A two-dimensional acceptor with heavy–light hole mixing

In effective atomic units H = ½p² + 0.1[(p_x² − p_y²)σ_x + 2p_xp_yσ_y] − ½σ_z − 1/r, with Pauli matrices σ for the two hole subbands. Enclose E, the lowest level with F_z = L_z + σ_z = 2, in the 2D continuum.

Bounds are rounded outwards (lower ones down, upper ones up), and each ε up to which W ≥ 0 is proved is rounded down. Gaps and percentages come from the printed numbers.

The bands' inverse masses are 0.8 and 1.2. At p = 0 the states σ_z = 1, −1 have energies −0.5 and 0.5, so the lowest edge is E₀ = −0.5. The kinetic energy is ½p·Gp for a 4×4 matrix G, whose symmetric choice has eigenvalues 0.6, 1 (×2) and 1.4. The momenta commute, so 0.2iε_abσ_z can be added to G_ab for free, which makes them 0.8 (×3) and 1.6.

The kinetic energy is at least 0.4p², and the sector's lowest Coulomb level has n = 3/2, so E ≥ −1/(2·0.8·1.5²) − 0.5 ≥ −0.7778. From above, the trial function r e^(−λr) with n, m, spin = 3/2, 1, ↑ has ⟨H⟩ = 0.5λ² − (2/3)λ − 0.5, and λ = 0.67 gives E ≤ −0.7222.

To prove E ≥ ε, show that H − ε has no negative eigenvalue. For a share t of the kinetic energy, write H − ε = [t(p² + λ²)/2 − 1/r] + W. The bracket is diagonal in the Sturmians, which are Coulomb functions with the common exponent λ and ⟨1/r⟩ = 1. Its entries are tλn − 1, with n = radial nodes + |m| + ½, so only the first few are negative. W is a sum of squares ‖Xψ‖². Projecting each Xψ on a few Sturmians can only lower it, and leaves a finite matrix (Bazley–Fox).

Take t = 0.79, λ = 0.77 and ε = −0.7342, so that W = ½p·(G − 0.79)p + diag(0.0000045, 1.0000045). Drop the last term, which is positive. Let c₁ to c₈ be ψ's coefficients on (n, m, spin) = (3/2, 1, ↑), (5/2, 1, ↑), (7/2, 1, ↑), (7/2, 3, ↓), (9/2, 1, ↑), (9/2, 3, ↓), (11/2, 1, ↑), (11/2, 3, ↓). The bracket is nonnegative on all others, and on these it gives
  −0.08755c₁² + 0.52075c₂² + 1.12905c₃² + 1.12905c₄² + 1.73735c₅² + 1.73735c₆² + 2.34565c₇² + 2.34565c₈².
Projected on n ≤ 9/2, the term in p·(G − t)p adds
  0.1179(c₁ + 0.5111c₂ − 0.1640c₃ − 1.446c₄ − 0.2722c₅ − 0.7026c₆ − 0.1482c₇ − 0.3123c₈)²
  + 0.1431(c₂ + 0.4779c₃ + 0.1175c₄ − 0.5326c₅ − 1.375c₆ − 0.2899c₇ − 0.6110c₈)²
  + 0.1366(c₃ + (4√15/63)c₄ + 0.03171c₅ + 0.01141c₆ − 0.6066c₇ − 1.278c₈)²
  + 0.02556(c₄ + 0.2894c₆ − 0.04428c₈)²
  + 0.009929(c₅ + (20√7/147)c₆ + (√6/3)c₇ + (40√7/147)c₈)²
  + 0.02302(c₆ + (1/2)c₈)²
  + 0.001925(c₇)²
  + 0.01678(c₈)².
The sum has the diagonal 0.0304, 0.695, 1.30, 1.41, 1.80, 2.09, 2.42, 2.66. Eliminating c₈ down to c₁ gives the pivots 2.66, 2.41, 2.08, 1.79, 1.41, 1.28, 0.657, 0.0037. With no negative pivots, E ≥ −0.7342.

Now every square is projected on n ≤ N + 1. The upper bound is Rayleigh–Ritz's on n ≤ N, with its own λ, and both are checked in interval arithmetic.
N | functions | λ | t | lower | upper | gap/binding | seconds, given λ
3/2 | 1 | 0.8 | 0.74 | −0.738 | −0.7220 | 0.071 | 0.1
5/2 | 2 | 0.75 | 0.79 | −0.7290 | −0.7222 | 0.030 | 0.09
7/2 | 4 | 1.2 | 0.31 | −0.72609 | −0.72455 | 0.0068 | 0.09
11/2 | 8 | 1.2 | 0.31 | −0.72540 | −0.725146 | 0.0011 | 0.09
15/2 | 12 | 1.5 | 0.2 | −0.725252 | −0.7252039 | 2.1e-4 | 0.09
21/2 | 18 | 1.5 | 0.2 | −0.725225 | −0.7252111 | 6.2e-5 | 0.09
29/2 | 26 | 2 | 0.11 | −0.7252141 | −0.72521218 | 8.5e-6 | 0.09
41/2 | 38 | 2.5 | 0.072 | −0.72521261 | −0.725212373 | 1.1e-6 | 0.1
57/2 | 54 | 3 | 0.05 | −0.725212420 | −0.725212388 | 1.4e-7 | 0.1
The binding energy obeys 0.225212388 ≤ E₀ − E ≤ 0.225212420, and relative gaps use its lower end. The earlier lower bounds fall short of the best upper one by 23% (heaviest mass) and 4.0% (the worked projection).

At N = 21/2 and λ = 1.5, a small t leaves more Sturmians with tλn < 1, and a large t makes W ≥ 0 fail sooner:
t | 1/(tλ) | W ≥ 0 is proved up to ε = | lower
0.02 | 33.3 | −0.5225 | none found
0.05 | 13.3 | −0.5563 | −0.725230
0.1 | 6.67 | −0.6125 | −0.725228
0.2 | 3.33 | −0.7250 | −0.725225
0.4 | 1.67 | −0.9500 | −0.951

The best Ritz function's moments (uncertified), with the first trial's in brackets, are ⟨1/r⟩ ≈ 0.454 (0.447), ⟨r⟩ ≈ 2.95 (2.99), ⟨p²⟩ ≈ 0.467 (0.449) and ⟨σ_z⟩ ≈ 0.996 (1.00). The weights of abs(m) = 1 and 3 are 0.9982 and 0.0018.

Other levels, bounded the same way:
sector | level | lower | upper | level − E ≥ | ≤
F_z = 1 | 1 | −2.55831 | −2.55816 | −1.83310 | −1.83294
F_z = 0 | 1 | −0.72653 | −0.72651 | −0.00132 | −0.00129
F_z = −1 | 1 | −1.58134 | −1.58108 | −0.85613 | −0.85586

Varying the coefficient of −σ_z:
coefficient of −σ_z | E₀ | binding at least | at most
0 | 0 | 0.23155 | 0.23158
0.25 | −0.25 | 0.22660 | 0.22663
0.5 | −0.5 | 0.22521 | 0.22522
1 | −1 | 0.22409 | 0.22411
2 | −2 | 0.22331 | 0.22334